Two fermions and an impurity in a one-dimensional trap

Two identical fermions A of mass 3 and an atom B of mass 1 move on a continuous line, each in a harmonic trap with ħ = ω = 1. Pairs repel by gδ(x − x′), with g(AB) = 3. E is the third level of even parity of the internal motion, without the centre of mass's ½.

Bounds are rounded outwards (lower ones down, upper ones up). Gaps come from the printed numbers.

In mass-scaled coordinates this is a plane oscillator, where a pair of reduced mass μ makes a δ line of strength γ = g√μ: 3√(3/4) = 2.5981 for AB. Each ordering fills a wedge of angle φ, with cos²φ = (3/2) × (3/4)/3² = 1/8 (69.295°) for AAB and cos²φ = (3/4) × (3/4)/1² = 9/16 (41.410°) for ABA. Free levels are 3, 5, 5, 7, 7, 7, 9, 9, …, and hard cores on all three pairs give 1 + 360°/69.295° in AAB, so 5 ≤ E ≤ 6.196.

In the free states with (3, 1) and (1, 3) quanta along and across AA, √π V = 2 × 2.5981 × [[0.3170, −0.1188], [−0.1188, 0.5221]] ≈ [[1.647, −0.617], [−0.617, 2.713]], with eigenvalues 1.365 and 2.995, so first order estimates 5 + 2.995/√π = 6.690, beyond even the hard-core value.

Weinstein weakens each line by letting it act on only n Hermite modes. With G their free resolvent, each negative eigenvalue of 1/γ + G(ε) is a level lifted above ε. Take ε = 5.23 and the mode exp(−x²/2), which leaves 4.73 for the motion across. On one line G = Γ(−2.115)/2Γ(−1.615) = −0.8581. Between lines √π G = Σⱼ C(2j, j) 4⁻ʲ cos²ʲφ/(2j + 1 − ε):
AB and the other AB: −1/4.23 − (9/32)/2.23 − (243/2048)/0.23 + 0.0556/1.77 + 0.0274/3.77 + …, so the whole series gives G = −0.4715.
On the normalized difference of the AB modes, 1/γ + G = 0.3849 − 0.8581 + 0.4715 ≈ −0.0017. Of three free levels under 5.23, two can stay, so E ≥ 5.23. At 5.28, 0.115 lifts zero of three, too few.

Rayleigh–Ritz with polynomials in each wedge's polar coordinates gives upper bounds. Gaps are relative to the shift from 5, about 0.823.
n | trial functions | lower | upper | gap | time
1 | hard cores | 5.23 | 6.20 | 118% | 40 ms
2 | hard cores | 5.65 | 6.20 | 67% | 50 ms
4 | 36 | 5.8226 | 5.8263 | 0.45% | 50 ms
8 | 78 | 5.8226476 | 5.8226501 | 0.00030% | 70 ms
16 | 170 | 5.82264764 | 5.82264767 | 3.6×10⁻⁶% | 0.14 s
So 5.82264764 ≤ E ≤ 5.82264767.

The same methods enclose the other low levels of this symmetry.
level | free | bounds (lower at n = 8) | all cores hard
lowest | 3 | [3.386006, 3.386010] | 1 + 180°/69.295° ≈ 3.598 in AAB
second | 5 | [5.357067, 5.357080] | 3 + 180°/69.295° ≈ 5.598 in AAB
fourth | 7 | [7.335026, 7.335063] | 5 + 180°/69.295° ≈ 7.598 in AAB
fifth | 7 | [7.747068, 7.747070] | 3 + 360°/69.295° ≈ 8.195 in AAB
sixth | 7 | [7.958401, 7.958409] | 1 + 540°/69.295° ≈ 8.793 in AAB

Scaling all couplings:
g(AB) | lower at n = 16 | upper
0.3 | 5.1572891 | 5.1572892
1.5 | 5.5802435 | 5.5802436
6 | 5.9979604 | 5.9979605
30 | 6.1556918 | 6.1556919